Is there a gap in a qubit chain with the moves 001 ↔ 100 and 011 ↔ 101?

Each site of an infinite chain has the states |0⟩, |1⟩, and H = Σhᵢ, where hᵢ acts on 3 consecutive sites as P₁ + P₂ + P₃, with orthogonal projectors on
P₁: 3|001⟩ − 2|100⟩
P₂: |011⟩ − |101⟩
P₃: |010⟩
Bound Δ, the infimum of the positive spectrum over all finite defects and domain walls between zero-energy states.

Lower bounds on the levels εₘ are rounded down.

The moves conserve the count N(1). Up to period 3, the repeating patterns on which no term acts are 0 and 1.

On 4 sites, h₁+h₂ splits the strings on which it acts into connected classes:
0001 0100: [[9,−6], [−6,17]]/13, characteristic polynomial 13x² − 26x + 9, eigenvalues (13 − 2√13)/13, (13 + 2√13)/13
0010 1000: [[22,−6], [−6,4]]/13, characteristic polynomial 13x² − 26x + 4, eigenvalues (13 − 3√13)/13, (13 + 3√13)/13
0011 0101 1001 1100: [[31,−13,−12,0], [−13,39,0,0], [−12,0,26,−12], [0,0,−12,8]]/26, characteristic polynomial 169x⁴ − 676x³ + 835x² − 318x + 8, eigenvalues 0.0270, 0.665, 1.34, 1.97
0110 1010: [[1,−1], [−1,3]]/2, characteristic polynomial 2x² − 4x + 1, eigenvalues (2 − √2)/2, (2 + √2)/2
0111 1011 1101: [[1,−1,0], [−1,2,−1], [0,−1,1]]/2, eigenvalues 0, 1/2, 3/2

On 5 sites, h₁+h₂+h₃ has these lowest classes:
00001 00100 10000: [[9,−6,0], [−6,26,−6], [0,−6,4]]/13, characteristic polynomial 169x³ − 507x² + 302x − 36, eigenvalues 0.160, 0.593, 2.25
00011 00101 01001 01100 10001 10100: [[31,−13,−12,0,0,0], [−13,57,0,0,−12,0], [−12,0,52,−12,0,0], [0,0,−12,21,0,−13], [0,−12,0,0,26,−12], [0,0,0,−13,−12,47]]/26, eigenvalues 0.367, 0.761, 0.911, 2.09, …
00110 01010 10010 11000: [[31,−13,−12,0], [−13,65,0,0], [−12,0,52,−12], [0,0,−12,8]]/26, characteristic polynomial 338x⁴ − 2028x³ + 3867x² − 2430x + 316, eigenvalues 0.174, 0.892, 2.22, 2.71
00111 01011 01101 10011 10101 11001 11100: [[31,−13,0,−12,0,0,0], [−13,52,−13,0,0,0,0], [0,−13,26,0,−13,0,0], [−12,0,0,39,−13,−12,0], [0,0,−13,−13,52,0,0], [0,0,0,−12,0,26,−12], [0,0,0,0,0,−12,8]]/26, eigenvalues 0.0318, 0.444, 0.833, 1.12, …
01110 10110 11010: [[1,−1,0], [−1,2,−1], [0,−1,3]]/2, characteristic polynomial (x − 1)(4x² − 8x + 1), eigenvalues (2 − √3)/2, 1, (2 + √3)/2
01111 10111 11011 11101: [[1,−1,0,0], [−1,2,−1,0], [0,−1,2,−1], [0,0,−1,1]]/2, characteristic polynomial x(x − 1)(2x² − 4x + 1), eigenvalues 0, (2 − √2)/2, 1, (2 + √2)/2

Lower bounds. Let εₘ be the least nonzero level of m consecutive terms with open ends. Terms more than 2 apart commute, so their products are ≥ 0, and ‖h‖ ≤ 1. Squaring the block and adding its translates, as Knabe did, then gives Δ ≥ (mεₘ − 2²)/(m − 2), which no length below makes positive. A semidefinite program also looks for a γ for which H² − γH splits into positive m-term pieces and positive distant products, so Δ ≥ γ.
m | largest matrix | εₘ ≥ | in the class of | unknowns in the program | γ | seconds
3 | 7 | 0.0318 | 00111 | 22 | fails (≈ −0.019) | 0.02
4 | 13 | 0.0327 | 001111 | 80 | none | 0.03
5 | 24 | 0.0329 | 0011111 | 283 | none | 0.05
6 | 46 | 0.0330 | 00111111 | – | not run | 0.02
7 | 86 | 0.0250 | 011111110 | – | not run | 0.03
8 | 166 | 0.0192 | 0111111110 | – | not run | 0.09
9 | 314 | 0.0151 | 01111111110 | – | not run | 0.2

Upper bounds. H maps a finite defect in such patterns only to other shapes and positions of it, and any positive level among these is at least Δ (z is the Bloch phase per step, tried at ±1). A search of hundreds of defects for low levels gave these examples:
- …000 1 000… only hops, in steps of 2. On it 13H = 26 − 6z − 6z⁻¹. At z = 1 this is 14/13.
- …111 0 111… only hops, in steps of 1. On it 2H = 2 − z − z⁻¹. Its rank is 0 at z = 1 but 1 at z = −1. So a band rises continuously from zero, as about 0.50 times the squared change in wave number.

Hence Δ = 0, and no block of any length could give a positive bound.